Temple and Lehmann bounds for a Cornell potential with a Gaussian contact term for bottom–charm mesons in the p wave

In the continuum in three dimensions, H = −0.4∇² + V(r), in GeV and GeV⁻¹, for a reduced mass of 1.25, with V(r) = −0.5/r + 0.18r + 0.2e^(−r²). Bound the lowest level E with ℓ = 1, using N-term polynomials in r times r² e^(−0.9r) or in r² times r² e^(−0.175r²) as reduced radial functions. Errors are relative to the kinetic energy.

Bounds are rounded outwards (lower ones down, upper ones up), and Temple's parameter ρ is rounded down. Errors and the gap come from the printed numbers.

Temple's bound, E ≥ ⟨H⟩ − σ²/(ρ − ⟨H⟩) with σ² = ⟨H²⟩ − ⟨H⟩², follows from (H − E)(H − ρ) ≥ 0. It needs a ρ above ⟨H⟩ and no higher than the rest of this sector's spectrum. Interval arithmetic shows V + 0.8/r² ≥ 1.5215 + 0.0189525/sinh²(0.19r) − 1.5582204 sech²(0.19r). That Pöschl–Teller potential, a constant plus 0.4[α²s(s − 1)/sinh²(αr) − α²b(b + 1) sech²(αr)] with α = 0.19, s = 1.75 and b = 9.9, adds 0.4[−α²(b − s − 2n)²] to that constant for n nodes. It therefore has its second level at 1.5215 + 0.4[−(0.19·6.15)²] ≈ 0.9753, so take ρ = 0.97. For reference, node counting gives 0.58623528 < E < 0.58623529, with a kinetic energy near 0.333. The tables give the N-term Ritz upper bound, that state's variance and Temple bound, and Lehmann's lower bound. Brackets give errors from the middle of the node count's interval.

For u = r² e^(−0.9r), Hu/u = 0.94/r − 0.324 + 0.18r + 0.2e^(−r²). ⟨1/r⟩ = 9/20 = 0.45, ⟨r⟩ = 25/9 ≈ 2.777778 and ⟨e^(−r²)⟩ ≈ 0.04924699, so ⟨H⟩ ≈ 0.608849. The square is 0.8836/r² − 0.60912/r + 0.443376 − 0.11664r + 0.0324r² + 0.376e^(−r²)/r − 0.1296e^(−r²) + 0.072r e^(−r²) + 0.04e^(−2r²), so ⟨H²⟩ ≈ 0.2385720 − 0.2741040 + 0.4433760 − 0.3240000 + 0.3000000 + 0.0189035 − 0.0063824 + 0.0040484 + 0.0006514 ≈ 0.401065 and σ² ≈ 0.03037. Temple subtracts 0.03037/0.3612 ≈ 0.08408.
With u normalized and ru added, the matrices of 1, H and H² are S ≈ [[1, 2.77778], [2.77778, 9.25926]], H ≈ [[0.608849, 1.71791], [1.71791, 6.5071]] and G ≈ [[0.401065, 1.08527], [1.08527, 5.00014]]. From the unrounded entries, Ritz's equation is λ² − 1.68521λ + 0.654881 ≈ 0. Lehmann's bound, the best Temple bound in the span, is the root below ρ of det(G − ρH − λ(H − ρS)), here λ² − 3.20487λ + 1.48500 ≈ 0.
N | Ritz | its σ² | its Temple bound | Lehmann
1 | 0.609 (6.8%) | 0.0304 | 0.524 (19%) | 0.524 (19%)
2 | 0.608 (6.5%) | 0.0356 | 0.509 (23%) | 0.561 (7.6%)
3 | 0.5913 (1.5%) | 0.00577 | 0.576 (3.1%) | 0.5834 (0.85%)
4 | 0.58674 (0.15%) | 0.00225 | 0.5808 (1.6%) | 0.5840 (0.67%)
6 | 0.58641 (0.052%) | 0.000636 | 0.5847 (0.46%) | 0.58587 (0.11%)
8 | 0.5862373 (0.00061%) | 0.0000291 | 0.586161 (0.022%) | 0.586203 (0.0097%)
At N = 8 (1.7 s), the Ritz state's innermost 1% of probability carries 91% of σ², and its outermost 1% carries 3%. The node count's ρ = 0.99 would take Lehmann's bound to 0.5862291 (0.0019%).

For u = r² e^(−0.175r²), Hu/u = −0.5/r + 0.7 + 0.18r − 0.049r² + 0.2e^(−r²). ⟨1/r⟩ = 2√35/(15√π) ≈ 0.445039, ⟨r⟩ = 16√35/(21√π) ≈ 2.54308, ⟨r²⟩ = 50/7 ≈ 7.14286 and ⟨e^(−r²)⟩ = 49√21/6561 ≈ 0.0342244, so ⟨H⟩ ≈ 0.5920796. The square is 0.25/r² − 0.7/r + 0.31 + 0.301r − 0.0362r² − 0.01764r³ + 0.002401r⁴ − 0.2e^(−r²)/r + 0.28e^(−r²) + 0.072r e^(−r²) − 0.0196r²e^(−r²) + 0.04e^(−2r²), so ⟨H²⟩ ≈ 0.0583333 − 0.3115271 + 0.3100000 + 0.7654666 − 0.2585714 − 0.3845135 + 0.1715000 − 0.0059827 + 0.0095828 + 0.0031908 − 0.0012422 + 0.0003424 ≈ 0.356579 and σ² ≈ 0.006021. Temple subtracts 0.006021/0.3779 ≈ 0.01593.
Adding r²u gives S ≈ [[1, 7.14286], [7.14286, 71.4286]], H ≈ [[0.59208, 4.16474], [4.16474, 50.4037]] and G ≈ [[0.356579, 2.44717], [2.44717, 39.0534]]. From the unrounded entries, Ritz's equation is λ² − 1.62674λ + 0.612399 ≈ 0. Lehmann's is λ² − 1.93706λ + 0.784089 ≈ 0.
N | Ritz | its σ² | its Temple bound | Lehmann
1 | 0.5921 (1.8%) | 0.00602 | 0.576 (3.1%) | 0.576 (3.1%)
2 | 0.5917 (1.6%) | 0.00590 | 0.576 (3.1%) | 0.576 (3.1%)
3 | 0.58692 (0.21%) | 0.00189 | 0.5819 (1.3%) | 0.5828 (1.0%)
4 | 0.58680 (0.17%) | 0.00168 | 0.5824 (1.2%) | 0.5828 (1.0%)
6 | 0.58643 (0.058%) | 0.000974 | 0.5838 (0.73%) | 0.5842 (0.61%)
8 | 0.586335 (0.030%) | 0.000711 | 0.5844 (0.55%) | 0.5847 (0.46%)
At N = 8 (80 ms), the Ritz state's innermost 1% of probability carries 78% of σ², and its outermost 1% carries 3%.

With ρ = 0.97, the tables give at best 0.586203 ≤ E ≤ 0.5862373, a gap of 0.010%.